Free energy of the four-state Potts antiferromagnet on the medial trellis lattice with two types of bond

The infinite medial trellis lattice has sites A to E in each cell (x,y). With a bare letter meaning cell 0, the bonds of type 1 are the translates of A–B, A–B(1,0), A–D(1,−1), A–E(0,−1), B–C, B–C(−1,0), C–D and C–E; those of type 2 are the translates of D–E and D–E(−1,0). Each site has one of the colours a, b, c, d, and δᵢⱼ is 1 for equal colours and 0 otherwise. The Boltzmann weight has a factor (1/3)^δᵢⱼ for each bond of type 1 and (5/6)^δᵢⱼ for each bond of type 2. Z sums these weights on a box of N sites with free boundaries. Bound p = lim (ln Z)/N, which is −βf per site.

Bounds are rounded outwards (lower ones down, upper ones up). Gaps and percentages come from the printed numbers.

The best product state found is uniform. By Gibbs–Bogoliubov, p is at least any state's entropy plus its mean log weight, here ln 4 + (2/5) ln(1/3) + (1/10) ln(5/6), so p ≥ 0.9286.

Order the sites by y, then x, then letter, and write the weight as a product of one factor W per site, which depends on that site and on a few earlier ones, its shield. Summing over the last site turns its W into a number R(shield), and so on backwards, so each site multiplies Z by between min R and max R. Moving a positive factor from some sites in one W to their translates in another leaves p unchanged, and can make R more even. Each site is numbered 0, and its shield 1, 2, … is the first k of its list, but always includes those before the semicolon, with which it interacts.
A: D(1,−1), E(0,−1); A(−1,0), C(−1,0), D(2,−1), E(1,−1), E(−1,0)
B: A, C(−1,0), A(−1,0); E(−1,0), D(2,−1), E(1,−1), D(3,−1)
C: B; A, E(−1,0), D(2,−1), E(1,−1), D(3,−1), E(2,−1)
D: C, E(−1,0); D(−1,0), E(−2,0), D(−2,0), E(−3,0), A
E: D, C; E(−1,0), A, D(2,−1), E(1,−1), D(3,−1)
Shield states are listed up to permuting the colours.

With nothing moved, only the sites that interact with site 0 matter.
A: W = (1/3)^(δ₀₁ + δ₀₂), so R(aa) = 1/9 + 3 = 28/9, R(ab) = 2×1/3 + 2 = 8/3.
B: W = (1/3)^(δ₀₁ + δ₀₂ + δ₀₃), so R(aaa) = 1/27 + 3 = 82/27, R(aab) = R(aba) = R(abb) = 1/9 + 1/3 + 2 = 22/9, R(abc) = 3×1/3 + 1 = 2.
C: W = (1/3)^δ₀₁, and R = 1/3 + 3 = 10/3 always.
D: W = (1/3)^δ₀₁ · (5/6)^δ₀₂, so R(aa) = 5/18 + 3 = 59/18, R(ab) = 1/3 + 5/6 + 2 = 19/6.
E: W = (1/3)^δ₀₂ · (5/6)^δ₀₁, so R(aa) = 5/18 + 3 = 59/18, R(ab) = 5/6 + 1/3 + 2 = 19/6.
Hence 8/3 × 2 × 10/3 × 19/6 × 19/6 ≤ e^(5p) ≤ 28/9 × 82/27 × 10/3 × 59/18 × 59/18, and 1.036 ≤ p ≤ 1.165.

At k = 1, move factors from 1,2 of A to 0,2 of D.
A: W = (1/3)^(δ₀₁ + δ₀₂) · (5/6)^δ₁₂, so R(aa) = 5/54 + 3×5/6 = 70/27, R(ab) = 2×1/3 + 2 = 8/3.
B: W = (1/3)^(δ₀₁ + δ₀₂ + δ₀₃), so R(aaa) = 1/27 + 3 = 82/27, R(aab) = R(aba) = R(abb) = 1/9 + 1/3 + 2 = 22/9, R(abc) = 3×1/3 + 1 = 2.
C: W = (1/3)^δ₀₁, and R = 1/3 + 3 = 10/3 always.
D: W = (1/3)^δ₀₁, and R = 1/3 + 3 = 10/3 always.
E: W = (1/3)^δ₀₂ · (5/6)^δ₀₁, so R(aa) = 5/18 + 3 = 59/18, R(ab) = 5/6 + 1/3 + 2 = 19/6.
Hence 70/27 × 2 × 10/3 × 10/3 × 19/6 ≤ e^(5p) ≤ 8/3 × 82/27 × 10/3 × 10/3 × 59/18, and 1.041 ≤ p ≤ 1.138.

At k = 2, move factors from 1,2 of A to 0,2 of D; 2,3 of B to 0,2 of C; 1,2 of C to 0,1 of B and 1,2 of E to 0,1 of D.
A: W = (1/3)^(δ₀₁ + δ₀₂) · (6/7)^δ₁₂, and R = 2/21 + 3×6/7 = 8/3 always.
B: W = (1/3)^(δ₀₁ + δ₀₂ + δ₀₃) · (9/11)^δ₂₃ · (20/21)^δ₀₁, so R(aaa) = 20/693 + 3×9/11 = 1721/693, R(aab) = R(aba) = 20/189 + 1/3 + 2 = 461/189, R(abb) = 20/77 + 1/11 + 2×9/11 = 153/77, R(abc) = 20/63 + 2×1/3 + 1 = 125/63.
C: W = (1/3)^δ₀₁ · (11/9)^δ₀₂ · (21/20)^δ₁₂, so R(aa) = 77/180 + 3×21/20 = 161/45, R(ab) = 1/3 + 11/9 + 2 = 32/9.
D: W = (1/3)^δ₀₁ · (5/6)^δ₀₂ · (7/6)^δ₀₂ · (26/25)^δ₀₁, so R(aa) = 91/270 + 3 = 901/270, R(ab) = 26/75 + 35/36 + 2 = 2987/900.
E: W = (1/3)^δ₀₂ · (5/6)^δ₀₁ · (25/26)^δ₁₂, so R(aa) = 125/468 + 3×25/26 = 1475/468, R(ab) = 5/6 + 1/3 + 2 = 19/6.
Hence 8/3 × 125/63 × 32/9 × 2987/900 × 1475/468 ≤ e^(5p) ≤ 8/3 × 1721/693 × 161/45 × 901/270 × 19/6, and 1.056 ≤ p ≤ 1.105.

At k = 5, move factors from 1,4 of A to 4,0 of C; 2,4 of A to 5,0 of C; 1,2 of A to 0,2 of D; 1,2 of B to 0,4 of A; 1,3 of B to 0,3 of A; 2,3 of B to 0,2 of C; 1,2 of C to 0,1 of B and 1,2 of E to 0,1 of D.
A: W = (1/3)^(δ₀₁ + δ₀₂) · (38/37)^(δ₁₄ + δ₂₄) · (13/15)^(−δ₀₃ − δ₀₄ + δ₁₂). The 51 sums run from R(ababa) = 2×0.395 + 2×1.027 = 2.844 to R(aabaa) = 0.117 + 1.055 + 2×0.914 = 3.000.
B: W = (1/3)^(δ₀₁ + δ₀₂ + δ₀₃) · (13/15)^(δ₁₂ + δ₁₃) · (20/23)^δ₂₃ · (35/36)^δ₀₁. The 51 sums run from R(aaaaa) = 0.024 + 3×0.653 = 1.983 to R(abbaa) = 0.2818 + 0.0966 + 2×0.8696 ≈ 2.118.
C: W = (1/3)^δ₀₁ · (37/38)^(δ₀₄ + δ₀₅) · (23/20)^δ₀₂ · (36/35)^δ₁₂. The 51 sums run from R(ababb) = 0.3333 + 1.0903 + 2 ≈ 3.424 to R(abaaa) = 0.316 + 1.150 + 2 = 3.466.
D: W = (1/3)^δ₀₁ · (5/6)^δ₀₂ · (15/13)^δ₀₂ · (29/28)^δ₀₁, so R(aaaaa) = R(aaaab) = R(aaaba) = R(aaabb) = R(aaabc) = R(aabaa) = R(aabab) = R(aabac) = R(aabba) = R(aabbb) = R(aabbc) = R(aabca) = R(aabcb) = R(aabcc) = R(aabcd) = 0.332 + 3 = 3.332, and otherwise R = 3.307.
E: W = (1/3)^δ₀₂ · (5/6)^δ₀₁ · (28/29)^δ₁₂, so R(aaaaa) = R(aaaab) = R(aaaba) = R(aaabb) = R(aaabc) = R(aabaa) = R(aabab) = R(aabac) = R(aabba) = R(aabbb) = R(aabbc) = R(aabca) = R(aabcb) = R(aabcc) = R(aabcd) = 70/261 + 3×28/29 = 826/261, and otherwise R = 19/6.
Hence, rounding outwards, 2.844 × 1.982 × 3.423 × 3.306 × 826/261 ≤ e^(5p) ≤ 3.001 × 2.118 × 3.467 × 3.332 × 19/6, and 1.061 ≤ p ≤ 1.090.

Next, arbitrary moved factors are optimized for each side separately, the lower one by a local search. The upper bound is then the Markov entropy decomposition, which replaces the entropy per site by that of a site given its shield. Gaps are relative to Δ = p − 0.9286, the gain over uniformly random states, which is 0.148 at the midpoint of the best bounds.
k | shield states | p ≥ | p ≤ | gap/Δ | time
1 | 12 | 1.045 | 1.131 | 58% | 0.09 s
2 | 13 | 1.057 | 1.101 | 30% | 0.09 s
3 | 25 | 1.062 | 1.101 | 26% | 0.1 s
4 | 75 | 1.066 | 1.084 | 12% | 0.1 s
5 | 255 | 1.0711 | 1.0794 | 5.6% | 0.3 s
6 | 935 | 1.0754 | 1.0772 | 1.2% | 0.6 s
7 | 3,575 | 1.0757 | 1.0770 | 0.88% | 4 s

The Bethe approximation, 1.0776, lies 0.41% of Δ above the best upper bound. At k = 5, the upper bound is 1.165 with nothing moved, no better with one-site factors, 1.0850 with pairs, 1.0797 with triples and 1.0794 with four-site factors, as with all factors.

The local distribution that attains the k = 7 upper bound has, uncertified, ⟨δᵢⱼ⟩ = 0.099 on type 1 and ⟨δᵢⱼ⟩ = 0.246 on type 2, against 0.250 and 0.250 in the product state. With the weight (5/6)^(δᵢⱼ) changed to w^(δᵢⱼ), w = 25/36 gives p ≤ 1.0603 and w = 1 gives p ≤ 1.0962. As p is convex in ln w, with slope (2/5)⟨δᵢⱼ⟩ on type 2, chords to p ≥ 1.0757 prove 0.211 ≤ ⟨δᵢⱼ⟩ ≤ 0.282, averaged over bonds of type 2.